When does the cut and shifted Coulomb potential first bind in the d wave? Pointwise and averaged bounds

Take H = −∇² − g v(r) (ħ = 1, mass ½) in the continuum in three dimensions, with v(r) = 1/r − 1 for r < 1 and v = 0 beyond. Bound states with ℓ = 2 appear at g = g₁, g₂, …. Write the radial function at zero energy as r²f, and bound g₁ by iterating from f₀ = 1 − 5r/6. Compare the start 1 − 5r²/7, and the case of ℓ = 3.

Bounds are rounded outwards (lower ones down, upper ones up), and Temple's parameter ρ is rounded down. Errors and gaps come from the printed numbers.

Let h = Gf be the bounded solution of −h″ − 6h′/r = v f on r ≤ 1 with h′(1) = −5h(1), which joins on to the radial function 1/r³ outside. G has a positive kernel and eigenvalues 1/gⱼ, so g₁ lies between the extremes of f/Gf for any positive f (Collatz–Wielandt). Put fₙ₊₁ = Gfₙ.

v f₀ = 1/r − 11/6 + 5r/6
f₁ = 13/180 − r/6 + 11r²/84 − 5r³/144
f₀/f₁ has its minimum 1/(13/180) = 180/13 ≈ 13.846 at r = 0, and has its maximum (1/6)/(1/560) = 280/3 ≈ 93.333 at r = 1.
v f₁ = 13/(180r) − 43/180 + 25r/84 − 167r²/1008 + 5r³/144
f₂ = 353/100800 − 13r/1080 + 43r²/2520 − 25r³/2016 + 167r⁴/36288 − r⁵/1440
f₁/f₂ has its minimum (13/180)/(353/100800) = 7280/353 ≈ 20.623 at r = 0, and has its maximum (1/560)/(1/28350) = 405/8 = 50.625 at r = 1.
v f₂ = 353/(100800r) − 4699/302400 + 11r/378 − 33r²/1120 + 617r³/36288 − 961r⁴/181440 + r⁵/1440
f₃ = 3721/27216000 − 353r/604800 + 4699r²/4233600 − 11r³/9072 + 11r⁴/13440 − 617r⁵/1814400 + 961r⁶/11975040 − r⁷/120960
f₂/f₃ has its minimum (353/100800)/(3721/27216000) = 95310/3721 ≈ 25.614 at r = 0, and has its maximum (1/28350)/(589/698544000) = 24640/589 ≈ 41.834 at r = 1. Then f₄ is found in the same way, but not written out.

G is symmetric, so aᵢ₊ⱼ = ∫₀¹ r⁶ v fᵢ fⱼ dr depends only on i + j, and each aₖ/aₖ₊₁ is a Rayleigh quotient above g₁.
a₀ = 1/6 − 8/21 + 85/288 − 25/324 = 67/18144 ≈ 0.003692681
a₁ = 13/1080 − 323/7560 + 751/12096 − 139/3024 + 209/12096 − 25/9504 = 1/12320 ≈ 0.00008116883, a₀/a₁ = 3685/81 ≈ 45.49383
a₂ ≈ 2.026873×10⁻⁶, a₁/a₂ = 10614240/265049 ≈ 40.04633
a₃ = 3893/72648576000 ≈ 5.358674×10⁻⁸, a₂/a₃ = 1325245/35037 ≈ 37.82416
a₄ ≈ 1.457040×10⁻⁹, a₃/a₄ ≈ 36.77781

Temple's inequality needs a number ρ ≤ g₂. Here Tr G = ∫₀¹ r v dr/5 = 1/10 = 0.1, so g₁ ≤ a₁/a₂ ≤ 40.05 gives g₂ ≥ 1/(1/10 − 1/40.05) ≥ 13.3, which is no use, being below g₁. Likewise Tr G² = 2/1575 ≈ 0.0012698 gives g₂ ≥ 39.3. Likewise Tr G³ = 1/36000 ≈ 0.000027778 gives g₂ ≥ 43.4. With ρ = 43.4, g₁ ≥ (ρaₖ₊₁ − aₖ)/(ρaₖ₊₂ − aₖ₊₁) if the numerator is positive, and k = 2 gives about (2.98791×10⁻⁷)/(9.64880×10⁻⁹). The row for fₙ gives the extremes of fₙ₋₁/fₙ, and then Temple's lower and Rayleigh's upper bound from the unrounded moments up to a₂ₙ, each pair with its relative gap.

iterate | least ratio | greatest | gap/g₁ | Temple | Rayleigh | gap/g₁
f₁ | 13.8 | 93.4 | 223% | none | 40.1 | open
f₂ | 20.6 | 50.7 | 84% | 30.9 | 36.8 | 17%
f₃ | 25.6 | 41.9 | 46% | 34.6 | 35.97 | 3.8%
f₄ | 29.1 | 38.7 | 27% | 35.34 | 35.74 | 1.1%

A validated node count gives 35.627 < g₁ < 35.628, and g₂ ≈ 63.06. Measured from the middle of that interval, the last step divided the least ratio's error by 1.5 and Rayleigh's by 3.0. Knowing g₂ ≥ 63 would raise Temple's bound at f₂ to 35.31, and cut its error from 13% to 0.89%.

Starting instead from f₀ = 1 − 5r²/7:
v f₀ = 1/r − 1 − 5r/7 + 5r²/7
f₁ = 37/420 − r/6 + r²/14 + 5r³/168 − 5r⁴/252
f₀/f₁ has its minimum 1/(37/420) = 420/37 ≈ 11.351 at r = 0, and has its maximum (2/7)/(1/360) = 720/7 ≈ 102.86 at r = 1. Indeed f₀ − (420/37)f₁ = 5r(588 − 474r − 105r² + 70r³)/1554 ≥ 0.
v f₁ = 37/(420r) − 107/420 + 5r/21 − r²/24 − 25r³/504 + 5r⁴/252
f₂ = 697/151200 − 37r/2520 + 107r²/5880 − 5r³/504 + r⁴/864 + r⁵/1008 − 5r⁶/16632
f₁/f₂ has its minimum (37/420)/(697/151200) = 13320/697 ≈ 19.110 at r = 0, and has its maximum (1/360)/(307/5821200) = 16170/307 ≈ 52.671 at r = 1.
a₀ = 1/6 − 1/7 − 5/28 + 10/63 + 5/98 − 25/539 = 167/19404 ≈ 0.008606473
a₁ = 2701/15135120 ≈ 0.0001784591, a₀/a₁ = 130260/2701 ≈ 48.22658
a₂ = 25433/5867769600 ≈ 4.334356×10⁻⁶, a₁/a₂ = 13613040/330629 ≈ 41.17316
So a₁/a₂ gives g₁ ≤ 41.2, an error of 16% instead of 13%, and f₁/f₂ lies between 19.1 and 52.7, a gap of 94% instead of 84%.

For ℓ = 3, the radial function is r³f, −h″ − 8h′/r = v f with h′(1) = −7h(1), and aᵢ₊ⱼ = ∫₀¹ r⁸ v fᵢ fⱼ dr. From f₀ = 1 − 7r/8:
v f₀ = 1/r − 15/8 + 7r/8
f₁ = 17/336 − r/8 + 5r²/48 − 7r³/240
f₀/f₁ has its minimum 1/(17/336) = 336/17 ≈ 19.765 at r = 0, and has its maximum (1/8)/(1/1680) = 210 at r = 1.
v f₁ = 17/(336r) − 59/336 + 11r/48 − 2r²/15 + 7r³/240
f₂ = 589/352800 − 17r/2688 + 59r²/6048 − 11r³/1440 + r⁴/330 − 7r⁵/14400
f₁/f₂ has its minimum (17/336)/(589/352800) = 17850/589 ≈ 30.306 at r = 0, and has its maximum (1/1680)/(53/9313920) = 5544/53 ≈ 104.60 at r = 1.
a₀ = 1/8 − 11/36 + 161/640 − 49/704 = 89/63360 ≈ 0.001404672
a₁ = 17/2688 − 197/8064 + 49/1280 − 641/21120 + 7/576 − 49/24960 = 59/3843840 ≈ 0.00001534923, a₀/a₁ = 16198/177 ≈ 91.51412
a₂ ≈ 1.9830396×10⁻⁷, a₁/a₂ = 2230200/28813 ≈ 77.40256
a₃ ≈ 2.7829571×10⁻⁹, a₂/a₃ = 10286241/144355 ≈ 71.25656
a₄ ≈ 4.0850528×10⁻¹¹, a₃/a₄ ≈ 68.12536
Tr G³ = 149/27165600 ≈ 5.4849×10⁻⁶ and g₁ ≤ a₁/a₂ ≤ 77.41 allow ρ = 66.9. That is too low for Temple's inequality at f₂, so the least value of f₁/f₂ and the quotient a₃/a₄ leave 30.3 ≤ g₁ ≤ 68.2.